Two-sided bounds for a Dirac particle in the soft-core Coulomb potential

In the continuum in three dimensions (ħ = c = 1, unit mass), the radial Dirac equations are G′ + κG/r = (1 + E − V)F and F′ − κF/r = (1 − E + V)G, with V = −0.8/√(r² + 0.25). Bound the lowest level above −1 for κ = −1 (1s1/2), κ = −2 (2p3/2) and κ = 1 (2p1/2). Errors are relative to the binding energy 1 − E.

Bounds are rounded outwards (lower ones down, upper ones up). Errors come from the printed numbers.

Eliminating F shows that Q = ∫[(G′ + κG/r)²/(1 + E − V) + (1 − E + V)G²] dr vanishes on an eigenfunction. Its denominator is positive for E > −1, as V ≤ 0. Completing the square with any guess y(r) for −F/G gives Q ≥ ∫(1 + y²)(L − E)G² dr, where L = V + (1 − y² + y′ − 2κy/r)/(1 + y²). So E ≥ inf L. Since Q falls as E rises, any G with Q < 0 at a trial energy under 1 puts a level below it (Talman's minimax). Averages are taken in G². From a simple start, and with coefficients from convex optimization, each step adds the term that does best and can be rounded and proved in interval arithmetic, with near ties going to the shorter formula. A few of the others, picked by rank, are compared with it, using unrounded and uncertified optima. The tables give L at a few radii, the lower bound's error, and the time to round and prove it. Errors are measured from the middle of a validated node count's interval.

Take κ = −1 (1s1/2). As V ≥ −0.8/r, E ≥ √(1 − 0.8²) ≥ 0.600 (57%).
1. With y = 0.36, L = V + (0.8704 + 0.72/r)/1.1296 ≥ 0.686, tightest at r ≈ 1.2.
2. Adding r/(0.04 + r²) removes 80% of the error. That gain would be 91% as large with 1/(0.5 + r) and 37% with r e^(−5r). With y = 0.38 − 0.1r/(0.04 + r²), y′ + 2y/r = 0.76/r − 2.5(3 + 25r²)/(1 + 25r²)² and L ≥ 0.733, tightest at r ≈ 1.6.
3. Adding r e^(−2r) removes 69% of the error. That gain would be 99.8% as large with r/(0.25 + r²) and 26% with 1/(0.2 + r). With y = 0.3723 − 0.087r/(0.04 + r²) − 0.147r e^(−2r), y′ + 2y/r = 0.7446/r − 2.175(3 + 25r²)/(1 + 25r²)² + 0.147(2r − 3)e^(−2r) and L ≥ 0.741, tightest at r ≈ 0.86 and 2.5.
4. Adding r/(0.25 + r²) removes 34% of the error. That gain would be 84% as large with 1/(0.2 + r) and 28% with r/√(4 + r²). With y = 0.3845 − 0.085r/(0.04 + r²) − 0.04r e^(−2r) − 0.036r/(0.25 + r²), y′ + 2y/r = 0.769/r − 2.125(3 + 25r²)/(1 + 25r²)² + 0.04(2r − 3)e^(−2r) − 0.144(3 + 4r²)/(1 + 4r²)² and L ≥ 0.7422, tightest at r ≈ 0.93, 2.9 and ∞.
A node count gives 0.7445291 < E < 0.7445292.
step | L(0.4) | L(1) | L(2) | L(3.5) | L(6) | error | time
1 | 1.115 | 0.692 | 0.701 | 0.726 | 0.744 | 23% | 20 ms
2 | 0.850 | 0.743 | 0.735 | 0.740 | 0.743 | 4.5% | 0.2 s
3 | 0.7686 | 0.7416 | 0.7416 | 0.7427 | 0.7480 | 1.4% | 0.2 s
4 | 0.7546 | 0.7424 | 0.7426 | 0.7424 | 0.7429 | 0.91% | 0.4 s
G = r e^(−0.66r) has ⟨V⟩ ≈ −0.4550381 and ⟨0.66²/(1.74542 − V)⟩ ≈ 0.2004544, whose sum is below −0.25458, so E ≤ 0.74542 (0.35%). G = r e^(−0.693√(r² + 0.16)) has ⟨V⟩ ≈ −0.46085926 and ⟨(0.693r/√(0.16 + r²))²/(1.744546 − V)⟩ ≈ 0.20540513, whose sum is below −0.255454, so E ≤ 0.744546 (0.0066%). The Schrödinger equation gives about 0.7562, rest mass included, which these bounds exclude even without the node count.

Take κ = −2 (2p3/2). As V ≥ −0.8/r, E ≥ √(1 − (0.8/2)²) ≥ 0.9165 (3.0%).
1. With y = 0.205, L = V + (0.957975 + 0.82/r)/1.042025 ≥ 0.9175, tightest at r ≈ 4.7.
2. Adding r/√(4 + r²) removes 82% of the error. That gain would be 83% as large with e^(−0.5r). With y = 0.163 + 0.0416r/√(4 + r²), y′ + 4y/r = 0.652/r + 0.1664(5 + r²)/(4 + r²)^(3/2) and L ≥ 0.91866, tightest at r ≈ 6.2.
3. Adding r e^(−r) removes 35% of the error. That gain would be 37% as large with r/(25 + r²). With y = 0.15 + 0.05498r/√(4 + r²) + 0.0098r e^(−r), y′ + 4y/r = 0.6/r + 0.21992(5 + r²)/(4 + r²)^(3/2) + 0.0098(5 − r)e^(−r) and L ≥ 0.91875, tightest at r ≈ 2.1, 3.8 and 9.2.
A node count gives 0.91891736 < E < 0.91891737.
step | L(2) | L(3.3) | L(5.6) | L(8.8) | L(10) | error | time
1 | 0.9247 | 0.9181 | 0.9176 | 0.9180 | 0.9181 | 1.7% | 30 ms
2 | 0.91872 | 0.91879 | 0.91867 | 0.91872 | 0.91877 | 0.32% | 0.1 s
3 | 0.91877 | 0.91876 | 0.91878 | 0.91876 | 0.91876 | 0.21% | 0.2 s
G = r² e^(−0.42r) has ⟨V⟩ ≈ −0.16580733 and ⟨0.42²/(1.918952 − V)⟩ ≈ 0.08475859, whose sum is below −0.081048, so E ≤ 0.918952 (0.043%). G = r^1.95 e^(−0.406r) has ⟨V⟩ ≈ −0.164371188 and ⟨(0.05/r + 0.406)²/(1.9189252 − V)⟩ ≈ 0.083296385, whose sum is below −0.0810748, so E ≤ 0.9189252 (0.0097%).

Take κ = 1 (2p1/2).
1. With y = −0.86/r + 0.1, y′ − 2y/r = 2.58/r² − 0.2/r and L ≥ 0.8818, tightest at r ≈ 3.2.
2. Adding 1/(0.5 + r) removes 94% of the error. That gain would be 96% as large with r/√(25 + r²). With y = −0.3/r + 0.213 − 1.137/(0.5 + r), y′ − 2y/r = 0.9/r² − 0.426/r + 4.548(1 + 3r)/(r(1 + 2r)²) and L ≥ 0.9059, tightest at r ≈ 4.9.
3. Adding r/(0.25 + r²) removes 87% of the error. That gain would be 83% as large with r/√(25 + r²). With y = −0.449/r + 0.2183 − 1.41/(0.5 + r) + 0.3613r/(0.25 + r²), y′ − 2y/r = 1.347/r² − 0.4366/r + 5.64(1 + 3r)/(r(1 + 2r)²) − 1.4452(1 + 12r²)/(1 + 4r²)² and L ≥ 0.9073, tightest at r ≈ 1.7 and 5.5.
A node count gives 0.9075153 < E < 0.9075154.
step | L(0.9) | L(2.6) | L(4.7) | L(7.6) | L(10) | error | time
1 | 1.0885 | 0.8860 | 0.8908 | 0.9130 | 0.9255 | 28% | 80 ms
2 | 0.9096 | 0.9075 | 0.9059 | 0.9066 | 0.9074 | 1.7% | 0.2 s
3 | 0.91042 | 0.90746 | 0.90732 | 0.90738 | 0.90754 | 0.23% | 0.4 s
G = r² e^(−0.49r) has ⟨V⟩ ≈ −0.1926093 and ⟨(3/r − 0.49)²/(1.90822 − V)⟩ ≈ 0.1008211, whose sum is below −0.09178, so E ≤ 0.90822 (0.76%). G = r^1.74 e^(−0.432r) has ⟨V⟩ ≈ −0.19460070 and ⟨(2.74/r − 0.432)²/(1.907587 − V)⟩ ≈ 0.10218716, whose sum is below −0.092413, so E ≤ 0.907587 (0.077%).

Without the node counts, the best bounds above put E(−2) − E(−1) between 0.1742 and 0.1768, and E(1) − E(−2) between −0.01163 and −0.01116, which fixes the sign of this spin–orbit splitting.